Where Temple's bound loses for ¹A₁, ³B₂ and ¹B₂ in two electrons on charges 1, 1/2 and 1 (isosceles triangle with apex angle 120°, R = 1.5 bohr)

Two electrons move in the continuum around fixed point charges: X(1) and X(3) are each a distance R from X(2), at an angle of 120°, where R = 1.5. In atomic units Ĥ = h₁ + h₂ + 1/r₁₂, with h = −∇²/2 − 1/r_X(1) − (1/2)/r_X(2) − 1/r_X(3). Energies omit the Coulomb energy among the centres, 2·(1/2)/1.5 + 1/2.598 ≈ 1.052. The point group is C2v, with X(1) at (0, 1.30, −0.15), X(2) at (0, 0, 0.60) and X(3) at (0, −1.30, −0.15). In each of the sectors ¹A₁ (totally symmetric), ³B₂ (transforming like y) and ¹B₂, the levels are E₀ ≤ E₁ ≤ …, with each multiplet counted once. How is a trial function's residual spread over kinetic energy, and what does weighting it gain?

Bounds are rounded outwards (lower ones and ρ down, upper ones up), and gaps and percentages come from the printed numbers. Gaps, w and w·m are rounded up, and shares of ‖r‖² down.

Certified lower bounds on the levels of h include −1.3608 (1a₁), −0.9668 (1b₂), −0.6329 (2a₁), −0.3739 (2b₂) and −0.3568 (3b₂). Their sums bound the levels of Ĥ, as the repulsion is positive. Bazley's projection, 1/r₁₂ ≥ (Q r₁₂ Q)⁻¹ with Q spanned by the pairs of 37 orbitals, restores part of it:

sector | some low configurations without repulsion | Bazley's E₀ ≥ | Bazley's E₁ ≥
¹A₁ | (1a₁)² −2.7216, 1a₁ 2a₁ −1.9937, (1b₂)² −1.9336 | −2.1754 | −1.6146
³B₂ | 1a₁ 1b₂ −2.3276, 1a₁ 2b₂ −1.7347, 1a₁ 3b₂ −1.7176 | −1.9520 | −1.5290
¹B₂ | 1a₁ 1b₂ −2.3276, 1a₁ 2b₂ −1.7347, 1a₁ 3b₂ −1.7176 | −1.7490 | −1.5152

For a normalized ψ of K symmetrized correlated Gaussians, λ = ⟨Ĥ⟩ is an upper bound and r = (Ĥ − λ)ψ is the residual. If λ < ρ ≤ E₁, then (Ĥ − E₀)(Ĥ − ρ) ≥ 0, which gives Temple's E₀ ≥ λ − ‖r‖²/(ρ − λ). Even with half its kinetic energy, h is certified to stay above −1.87. So with T the electrons' kinetic energy and any s > 0, Ĥ + c ≥ (T + s)/2 for c = 3.74 + s/2. Dividing the product by Ĥ + c discounts the residual's short wavelengths, and gives the weighted bound E₀ ≥ λ − μ(ρ + c)/(ρ − λ) for a certified μ ≥ 2⟨r|(T + s)⁻¹|r⟩. Both norms are rounded up far enough to cover the rounding of λ.

Both norms come from m(t) = ⟨r|exp(−tT)|r⟩, in which kinetic energies above about 1/t are damped: ‖r‖² = m(0), and μ must be at least 2∫exp(−st)m(t)dt over t > 0. That integrand is convex, so trapezoids overestimate it, and any μ ≥ Σ w·m will do. The weight w is exp(−st) times the lengths of the intervals beside t, with 2/s for the unbounded one. Each sector's first table has m for several bases, and that sum for the largest, all rounded up. Its second compares some smaller bases' gaps with their error, estimated by the height δ of their λ above the best one.

¹A₁ has ρ = −1.615, s = 1 and c = 4.24:

t | m, K = 16 | m, K = 64 | m, K = 256 | w | w·m
0 | 0.167 | 0.0285 | 0.00457 | 5.00×10⁻⁶ | 2.29×10⁻⁸
5×10⁻⁶ | not computed | not computed | 0.000308 | 2.00×10⁻⁵ | 6.16×10⁻⁹
2×10⁻⁵ | not computed | not computed | 0.000103 | 9.50×10⁻⁵ | 9.79×10⁻⁹
0.0001 | not computed | 0.00429 | 3.13×10⁻⁵ | 0.000480 | 1.51×10⁻⁸
0.0005 | 0.0681 | 0.00142 | 1.15×10⁻⁵ | 0.00190 | 2.19×10⁻⁸
0.002 | 0.0306 | 0.000455 | 5.28×10⁻⁶ | 0.00949 | 5.02×10⁻⁸
0.01 | 0.0107 | 0.000144 | 1.94×10⁻⁶ | 0.0476 | 9.24×10⁻⁸
0.05 | 0.00281 | 3.93×10⁻⁵ | 5.10×10⁻⁷ | 0.181 | 9.24×10⁻⁸
0.2 | 0.000552 | 7.97×10⁻⁶ | 1.04×10⁻⁷ | 0.778 | 8.10×10⁻⁸
1 | 6.47×10⁻⁵ | 7.03×10⁻⁷ | 8.01×10⁻⁹ | 1.04 | 8.34×10⁻⁹

The sum is at most 4.01×10⁻⁷. With μ = 4.01×10⁻⁷ and λ = −2.15880663 the gap is 4.01×10⁻⁷·2.625/0.54380663 ≤ 0.00000194, against Temple's 0.00457/0.54380663 ≤ 0.00841. So E₀ ∈ [−2.15880857, −2.15880663].

K | λ | δ | ‖r‖² | μ | Temple gap/δ | weighted gap/δ
4 | −2.141 | 0.0178 | 0.474 | 0.0391 | 51 | 11
8 | −2.1538 | 0.00501 | 0.321 | 0.0111 | 119 | 11
16 | −2.15796 | 0.000847 | 0.167 | 0.00202 | 363 | 12
32 | −2.15868 | 0.000127 | 0.0702 | 0.000325 | 1017 | 12
64 | −2.158794 | 1.26×10⁻⁵ | 0.0285 | 3.30×10⁻⁵ | 4159 | 13

³B₂ has ρ = −1.529, s = 1 and c = 4.24:

t | m, K = 16 | m, K = 64 | m, K = 256 | w | w·m
0 | 0.145 | 0.0256 | 0.00486 | 5.00×10⁻⁶ | 2.43×10⁻⁸
5×10⁻⁶ | not computed | not computed | 0.000295 | 2.00×10⁻⁵ | 5.90×10⁻⁹
2×10⁻⁵ | not computed | not computed | 9.46×10⁻⁵ | 9.50×10⁻⁵ | 8.99×10⁻⁹
0.0001 | not computed | 0.00285 | 2.86×10⁻⁵ | 0.000480 | 1.38×10⁻⁸
0.0005 | 0.0446 | 0.000882 | 1.16×10⁻⁵ | 0.00190 | 2.21×10⁻⁸
0.002 | 0.0216 | 0.000274 | 5.96×10⁻⁶ | 0.00949 | 5.66×10⁻⁸
0.01 | 0.00866 | 9.68×10⁻⁵ | 2.42×10⁻⁶ | 0.0476 | 1.16×10⁻⁷
0.05 | 0.00198 | 2.88×10⁻⁵ | 6.31×10⁻⁷ | 0.181 | 1.15×10⁻⁷
0.2 | 0.000464 | 6.05×10⁻⁶ | 1.10×10⁻⁷ | 0.778 | 8.56×10⁻⁸
1 | 4.90×10⁻⁵ | 4.30×10⁻⁷ | 7.50×10⁻⁹ | 1.04 | 7.80×10⁻⁹

The sum is at most 4.57×10⁻⁷. With μ = 4.57×10⁻⁷ and λ = −1.94628861 the gap is 4.57×10⁻⁷·2.711/0.41728861 ≤ 0.00000297, against Temple's 0.00486/0.41728861 ≤ 0.0117. So E₀ ∈ [−1.94629158, −1.94628861].

K | λ | δ | ‖r‖² | μ | Temple gap/δ | weighted gap/δ
1 | −1.829 | 0.117 | 0.848 | 0.186 | 24 | 14
2 | −1.911 | 0.0353 | 0.703 | 0.0644 | 52 | 13
4 | −1.933 | 0.0133 | 0.464 | 0.0232 | 86 | 12
8 | −1.9427 | 0.00359 | 0.260 | 0.00752 | 175 | 14

¹B₂ has ρ = −1.516, s = 1 and c = 4.24:

t | m, K = 16 | m, K = 64 | m, K = 256 | w | w·m
0 | 0.194 | 0.0360 | 0.00701 | 2.00×10⁻⁵ | 1.41×10⁻⁷
2×10⁻⁵ | not computed | not computed | 0.000389 | 0.000100 | 3.89×10⁻⁸
0.0001 | not computed | 0.00807 | 0.000116 | 0.000480 | 5.57×10⁻⁸
0.0005 | not computed | 0.00271 | 3.94×10⁻⁵ | 0.00190 | 7.49×10⁻⁸
0.002 | 0.0589 | 0.00103 | 1.83×10⁻⁵ | 0.00949 | 1.74×10⁻⁷
0.01 | 0.0182 | 0.000338 | 6.81×10⁻⁶ | 0.0476 | 3.25×10⁻⁷
0.05 | 0.00461 | 9.74×10⁻⁵ | 1.97×10⁻⁶ | 0.181 | 3.57×10⁻⁷
0.2 | 0.00110 | 2.01×10⁻⁵ | 3.99×10⁻⁷ | 0.778 | 3.11×10⁻⁷
1 | 0.000106 | 1.69×10⁻⁶ | 2.81×10⁻⁸ | 1.04 | 2.93×10⁻⁸

The sum is at most 1.51×10⁻⁶. With μ = 1.51×10⁻⁶ and λ = −1.7242890 the gap is 1.51×10⁻⁶·2.724/0.2082890 ≤ 0.0000198, against Temple's 0.00701/0.2082890 ≤ 0.0337. So E₀ ∈ [−1.7243088, −1.7242890].

K | λ | δ | ‖r‖² | μ | Temple gap/δ | weighted gap/δ
1 | −1.604 | 0.120 | 0.578 | 0.171 | 55 | 44
2 | −1.665 | 0.0593 | 0.585 | 0.0933 | 66 | 29
4 | −1.694 | 0.0303 | 0.442 | 0.0515 | 82 | 26
16 | −1.7226 | 0.00169 | 0.194 | 0.00363 | 556 | 28
32 | −1.72403 | 0.000259 | 0.0760 | 0.000607 | 1411 | 31

At most 2.72 m(t) of ‖r‖² can lie at kinetic energies T < 1/t, so the rest lies higher. That share is shown for the largest basis, using a lower bound on its ‖r‖². The table also gives the factors by which the error and the two norms fall as K grows, and the enclosure's width relative to the ionization energy (the ion's ground energy, from a separate trial function, less this level's upper bound: −1.360 + 2.158 = 0.798 for ¹A₁, −1.360 + 1.946 = 0.586 for ³B₂, −1.360 + 1.724 = 0.364 for ¹B₂).

sector | share of ‖r‖² | K | δ falls by | μ by | ‖r‖² by | width | seconds for the largest basis
¹A₁ | 1 − 2.72·0.000308/0.00456 ≥ 81% at T > 200000 | 16 → 64 | 67 | 61 | 5.9 | 0.00024% | 37
³B₂ | 1 − 2.72·0.000295/0.00485 ≥ 83% at T > 200000 | 2 → 8 | 9.8 | 8.6 | 2.7 | 0.00051% | 37
¹B₂ | 1 − 2.72·0.000389/0.00699 ≥ 84% at T > 50000 | 4 → 32 | 117 | 85 | 5.8 | 0.0054% | 33